Making a bootstrap see the offset charge of a loop of three Josephson junctions

Superconducting islands 1 and 2 and the ground, 0, are joined by the junctions 1–0 (two pairs at a time), 1–2 and 2–0 (area 0.75). A junction of the default area, 1, has capacitance C and Josephson energy 0.25, in units of e²/2C. A further capacitance 2C joins 1–2. H = 4(n − g)ᵀc⁻¹(n − g) + V, where c is the capacitance matrix in units of C, nⱼ = −i ∂/∂φⱼ counts Cooper pairs, with no cut-off, the offset charges are g = (0.5, 0), and
  V = −0.1875 cos φ₂ − 0.25 cos 2φ₁ − 0.25 cos(φ₁ − φ₂).
Bound the ground energy E₀.

Bounds, including those on the charging energy, ε and the shift, are rounded outwards (lower ones down, upper ones up). Gaps and percentages come from the printed numbers.

Here c = [4, −3; −3, 3.75], so the charging energy at g = 0 is (15n₁² + 24n₁n₂ + 16n₂²)/6. With the offsets it is (60n₁² + 96n₁n₂ + 64n₂² − 60n₁ − 48n₂ + 15)/24. With uⱼ = exp(iφⱼ), n − g has the same commutators as n, so squares alone can't prove more than the ground energy at g = 0. But charges are integers, which makes each of these products P nonnegative:
  n₁(n₁ − 1), n₂(n₂ − 1), (n₁ + n₂)(n₁ + n₂ − 1), (n₁ − n₂)(n₁ − n₂ − 1)

Subtracting
  0.3n₁(n₁ − 1) + 1.8(n₁ + n₂)(n₁ + n₂ − 1)
leaves the charging energy (48n₁² + 48n₁n₂ + 104n₂² − 48n₁ − 24n₂ + 75)/120, which is at least 0.525 for all real n. Its offset can only raise the energy, so E₀ ≥ 0.525 + min ε, where ε is the local energy of any exp F under (6n₁² + 6n₁n₂ + 13n₂²)/15 + V. Take
  F = 0.17 cos φ₂ + 0.15 cos 2φ₁ + 0.21 cos(φ₁ − φ₂)
  ∂₁F = −0.3 sin 2φ₁ − 0.21 sin(φ₁ − φ₂)
  ∂₂F = −0.17 sin φ₂ + 0.21 sin(φ₁ − φ₂)
  ε = (−14890 − 7140 cos φ₁ − 12050 cos φ₂ − 3000 cos 2φ₁ − 3780 cos(φ₁ + φ₂) − 20400 cos(φ₁ − φ₂) + 3757 cos 2φ₂ + 3060 cos(2φ₁ + φ₂) − 3060 cos(2φ₁ − φ₂) + 7140 cos(φ₁ − 2φ₂) + 5400 cos 4φ₁ + 3780 cos(3φ₁ − φ₂) + 5733 cos(2φ₁ − 2φ₂))/300000
A sum of squares proves ε ≥ −0.18, so E₀ ≥ 0.345. On the charge states (0, 0), (0, 1), (1, −1), (1, 0), (2, −1),
  H = [0.625, −0.09375, −0.125, 0, 0; −0.09375, 31/24, 0, −0.125, 0; −0.125, 0, 31/24, −0.09375, 0; 0, −0.125, −0.09375, 0.625, −0.125; 0, 0, 0, −0.125, 55/24],
and the vector (0.87, 0.28, 0.27, 1, 0.07) gives E₀ ≤ 0.556.

Level L imposes ⟨O†O⟩ ≥ 0 on products of up to L of V's exponentials, or up to L − 1 and one charge, and ⟨O†PO⟩ ≥ 0 on products of up to L − 1. The duals are checked exactly. The gap is the distance to the best upper bound, relative to the shift E₀(g) − E₀(0) ≈ 0.580.

L | free moments | lower bound without P | with P | gap | seconds
1 | 23 | −0.09 | 0.35 | 0.34 | 0.04
2 | 138 | −0.0363 | 0.5183 | 0.046 | 0.9

A trial state with all |nⱼ| ≤ 15 gives E₀ ≤ 0.545. At g = 0, level 2 with P and a similar trial state put E₀(0) in [−0.03627, −0.03602], so the shift lies in [0.5543, 0.5813].

kept at level 2 (selected cases) | lower bound | part of the full gain
no P | −0.0363 | 0%
only ⟨P⟩ ≥ 0 | 0.4583 | 89.2%
only single islands' P | 0.1347 | 30.8%
only P = n₁(n₁ − 1) | 0.1347 | 30.8%
only P = n₂(n₂ − 1) | −0.0363 | 0%
only P = (n₁ + n₂)(n₁ + n₂ − 1) | 0.4721 | 91.7%
everything | 0.5183 | 100%

The last optimum without P has ⟨n⟩ = g, and its least ⟨P⟩ is ⟨(n₁ + n₂)(n₁ + n₂ − 1)⟩ = −0.25, which no integer charge allows.

As the first offset varies:

g₁ | E₀, from level 2 and a trial state
0 | [−0.03627, −0.03602]
0.1 | [−0.01171, −0.01140]
0.2 | [0.06202, 0.06240]
0.3 | [0.18459, 0.18508]
0.4 | [0.35482, 0.35562]